A two-dimensional exciton near a dielectric interface

At the distance d = 1 begins a medium with 1/3 times the permittivity, so v = 1/r + 0.5/√(r² + 4). In excitonic units the relative motion in the continuum plane has H = −½∇² + V, with V = −v. Enclose E, the second level with angular momentum m = 0.

Bounds are rounded outwards (lower ones down, upper ones up), and coefficients so as to lower each tangent and raise the parabola. Gaps and percentages come from the printed numbers.

Near 0, v ≈ 1/r + 0.25, and far out v ≈ 1.5/r − 1/r³. Since V ≥ −1.5/r, the Coulomb level with one node, n = 3/2, gives E ≥ −1.5²/(2·1.5²) = −1/2. V is convex in 1/r, so it lies above its tangent at r = 1.9, −0.0953 − 1.164/r. Hence E ≥ −0.0953 − 1.164²/(2·1.5²) ≥ −0.3964. V is concave in r², so it lies below the parabola −0.3429 + 0.002737r² that touches at r = 6.4. Its frequency is ω = √0.005474, so E ≤ −0.3429 + 3ω ≤ −0.1209.

Some values, each from the unrounded v:
r | r·v | V | tangent | parabola
0.09 | 1.02 | −11.4 | −13.0 | −0.343
0.3 | 1.07 | −3.58 | −3.98 | −0.343
0.8 | 1.19 | −1.48 | −1.55 | −0.341
2 | 1.35 | −0.677 | −0.677 | −0.332
3 | 1.42 | −0.472 | −0.483 | −0.318
5 | 1.46 | −0.293 | −0.328 | −0.274
8 | 1.49 | −0.186 | −0.241 | −0.168
20 | 1.50 | −0.0749 | −0.154 | 0.752

Temple's E ≥ ⟨H⟩ − variance/(ρ − ⟨H⟩) needs a floor ρ under all but two levels of m = 0. The tangent at r = 4.5, with n = 5/2, gives −0.0168 − 1.382²/(2·2.5²) ≥ −0.1696. That is used as ρ.

Lehmann's and Ritz's bounds from (1 + (α − 2)r)exp(−αr), with a geometric sequence of α chosen afresh in each row. The moments (uncertified) are Ritz's, and the variance is that of the mixture with the highest Temple bound. Gaps are relative to the binding at the best upper bound.
functions | first α | ratio | ⟨r⟩ | ⟨v⟩ | variance | lower | upper | gap/binding | seconds, given the α
2 | 0.75 | 2 | 3.19 | 0.641 | 1.6e-4 | −0.36167 | −0.36083 | 0.0023 | 0.03
3 | 0.88 | 1.2 | 3.06 | 0.665 | 6.9e-6 | −0.361388 | −0.361351 | 1.0e-4 | 0.03
4 | 0.7 | 1.3 | 3.07 | 0.664 | 1.2e-6 | −0.3613668 | −0.3613616 | 1.4e-5 | 0.04
6 | 0.7 | 1.2 | 3.07 | 0.664 | 2.3e-8 | −0.36136398 | −0.36136385 | 3.6e-7 | 0.05

So −0.36136398 ≤ E ≤ −0.36136385. Half of the variance comes from r < 4.3 with two functions, and from r < 0.64 with 6. Relative to the binding energy, the earlier lower bounds fall short of the best upper one by 38% (Coulomb) and 9.7% (tangent).

Some low levels:
m, level | tangent | parabola | lower | upper
0, 1 | −2.25 | −0.723 | −2.24025 | −2.24024
1, 1 | −0.3964 | −0.248 | −0.37811 | −0.37810
0, 2 | −0.3964 | −0.1209 | −0.36137 | −0.36136
2, 1 | −0.1696 | −0.1209 | −0.16509 | −0.16508
1, 2 | −0.1696 | −0.0694 | −0.15414 | −0.15413
0, 3 | −0.1696 | −0.0446 | −0.14847 | −0.14846
So 2p lies at least 0.0167 below 2s, with which 1/r makes it degenerate. The first two s levels' upper bounds give binding energies in the ratio 6.2, against 9 for 1/r.